Delsarte–Yudin bounds for 22 particles on the sphere S² with the soft-core repulsion 1/(1 + (r/1.5)⁶)

N = 22 classical particles lie on the unit sphere in ℝ³, and r is the chord between two. The energy E sums 1/(1 + (r/1.5)⁶) over all 231 pairs, and E₀ is its minimum. Particles may coincide.

Bounds are rounded outwards (lower ones down, upper ones up). Gaps and the slack on the trial come from the printed bounds.

Write 1/(1 + (r/1.5)⁶) as f(t), with t = x·y = 1 − r²/2. The zonal polynomials of S² are P₁ = t, P₂ = (3t² − 1)/2, P₃ = (5t³ − 3t)/2, P₄ = (35t⁴ − 30t² + 3)/8, P₅ = (63t⁵ − 70t³ + 15t)/8, … By the addition theorem, each structure factor S_k = 1 + (1/11) Σ_pairs P_k(t) is a sum of squares. For h = Σ c_k P_k,
E = 242 c₀ − 11 h(1) + Σ_pairs (f − h) + 11 Σ_(k≥1) c_k S_k,
so E₀ ≥ 242 c₀ − 11 h(1) if h ≤ f and c₁, c₂, … ≥ 0. Numerically f = 0.597 + 0.520 P₁ − 0.00657 P₂ − 0.114 P₃ − 0.0234 P₄ + 0.0195 P₅ + 0.0105 P₆ + … The negative P₂ term rules out h = f.

Linear programs find h, and interval arithmetic proves h ≤ f. The dual optimum (uncertified) gives a particle w partners at each contact point t, and its first negative S_k shows the least degree worth trying next.
degree | t (w) with w ≥ 0.01 | f(t) | lower bound | next S_k ≤ −0.002 (k ≤ 30) | seconds
1 | −0.417 (15.5), 1 (5.5) | 0.334, 1 | 117.177 | – | 0.02

The best of 300 descents puts the particles on 3 sites, to within r = 0.02: 1 site holding 8 and 2 sites holding 7. Pairs of sites lie at t = −0.521 (×2), −0.458 (×1). Its S_k start 0.023, 5.6, 14, 3.1, 6.1, 12. Its verified energy gives 117.177 ≤ E₀ ≤ 117.708. Random positions average 137.88, so the correlation energy (the amount that the upper bound saves) is 20.17. Relative to the correlation energy, the gap is 2.6% at degree 1.

A short certificate is exactly
h = 0.5295 + 0.47 P₁,
with h ≤ f proved on 9 subintervals. It has h(1) = 0.9995 against f(1) = 1, so E₀ ≥ 117.144. Its slack on the trial is 0.564. From unrounded values, S₁ supplies 21.0% of that. The table shares out the rest, assigning the trial's pairs to the nearest local minimum of f − h.
t | P₁ | f | h | pairs | share of slack
−0.418 | −0.418 | 0.3331 | 0.3330 | 161 | 72.8%
1 | 1 | 1.0000 | 0.9995 | 70 | 6.2%

The same h gives E₀ ≥ 0.26475N² − 0.49975N for every N.
N | lower | trial's sites × occupancy | upper
20 | 95.905 | 4×5 | 96.290
21 | 106.260 | 1×6 + 3×5 | 106.788
22 | 117.144 | 1×8 + 2×7 | 117.708
23 | 128.558 | 2×8 + 1×7 | 129.152
24 | 140.502 | 4×6 | 141.058

Must particles come close? If all pairs have r ≥ r₀, h ≤ f is only needed there, and degree 30 gives E ≥ 117.212 for r₀ = 0.05, E ≥ 117.512 for r₀ = 0.1 and E ≥ 119.21 for r₀ = 0.2. The last exceeds the upper bound, so every ground state has a pair with r < 0.2.